The mixture A₁₀B₄ in a three-dimensional trap, with Gaussian forces

Ten bosons A of mass 2 and four bosons B of mass 1 move in ℝ³, each with p²/2m + ½mx² (ħ = ω = 1). A pair at distance r has V = −exp(−r²) for AA, V = −exp(−r²) for AB and V = exp(−r²) for BB. E is the ground-state energy.

Bounds, including those on the pairs' levels, are rounded outwards (lower ones down, upper ones up). The gap and percentages come from the printed numbers.

The total mass is 20 + 4 = 24. Post's identity makes H − 3/2 a sum of pair terms ½wp² + ½kr² + V, with k = mm′/24 and w = (m + m′)²/(24mm′). Bazley's projection certifies their levels.
pair | number | k | w | √(wk) | first order | level ≥
AA | 45 | 1/6 | 1/6 | 0.16667 | 0.2500 − 0.3536 | −0.2451
AB | 40 | 1/12 | 3/16 | 0.1250 | 0.1875 − 0.2530 | −0.2382
BB | 6 | 1/24 | 1/6 | 0.08333 | 0.1250 + 0.1925 | 0.2080
So E ≥ 1.5 − 45 × 0.2451 − 40 × 0.2382 + 6 × 0.2080 = −17.8095.

The internal kinetic energy of A₁₀ and B₄ can be reshared, since any normalized mix of pᵢ − P/N, pⱼ − P′/N′ and two species' relative momentum is conjugate to r, with P and P′ their total momenta. A share s from N bosons of total mass M gives like pairs w = 4s/M, and n unlike pairs √w = Σ√(s(N − 1)²/Mn) + √((M + M′)²/24MM′n). A gives 0.78 (was 5/6) to AA and 0.22 (was 1/6) to AB; B gives 0.983 (was 5/6) to AB and 0.017 (was 1/6) to BB (0.29 s to optimize).
pair | w, rounded down | √(wk) | first order | level ≥
AA | 0.78 × 1/5 ≥ 0.15600 | 0.16125 | 0.2419 − 0.3624 | −0.2651
AB | [√(0.22 × 81/800) + √(0.983 × 9/160) + √(3/400)]² ≥ 0.22183 | 0.13596 | 0.2039 − 0.2343 | −0.1885
BB | 0.017 × 1 ≥ 0.017000 | 0.02661 | 0.0399 + 0.4767 | 0.1372
Now E ≥ 1.5 − 45 × 0.2651 − 40 × 0.1885 + 6 × 0.1372 = −17.1463.

From above take exp(−½Σar²), with a = 0.42 for AA, 0.24 for AB and −0.019 for BB. A pair has ⟨r²⟩ = (3/2)R and ⟨exp(−r²)⟩ = (1 + R)^(−3/2), where R is its resistance in a network of conductances a. Modes within A have stiffness 10 × 0.42 + 4 × 0.24 = 5.16 and within B have stiffness 10 × 0.24 − 4 × 0.019 = 2.324. Energies are rounded up.
pair | R | (3/4)a(1/m + 1/m′) | (3/4)kR | ⟨V⟩ | all such pairs
AA | 2/5.16 ≈ 0.3876 | 0.3150 | 0.0485 | −0.6117 | −11.1690
AB | (9/10)/5.16 + (3/4)/2.324 + 1/9.600 ≈ 0.6013 | 0.2700 | 0.0376 | −0.4935 | −7.4360
BB | 2/2.324 ≈ 0.8606 | −0.0285 | 0.0269 | 0.3941 | 2.3550
With the centre of mass, E ≤ −14.7500.

So −17.1463 ≤ E ≤ −14.7500. The gap 2.3963 is 4.8% of the trial state's Σ|⟨V⟩| = 49.6, and resharing closed 22% of Post's. Gaussians of the unrounded widths overshoot the reshared levels by totals of 0.1692 for AA, 0.3714 for AB and 1.7917 for BB, leaving 0.0640 for the trial state's extra kinetic energy and rounding. Attraction wins, as E is below the free 21. Without the trap this state has internal energy −20.097 or less, so some of the atoms bind by themselves.

Changing only AB gives:
V for AB | A's share to AB | Post | reshared | upper
exp(−r²) | 0.02 | 4.530 | 5.709 | 8.204
−0.5 exp(−r²) | 0.117 | −7.726 | −7.416 | −5.779
−2 exp(−r²) | 0.387 | −42.958 | −40.126 | −36.951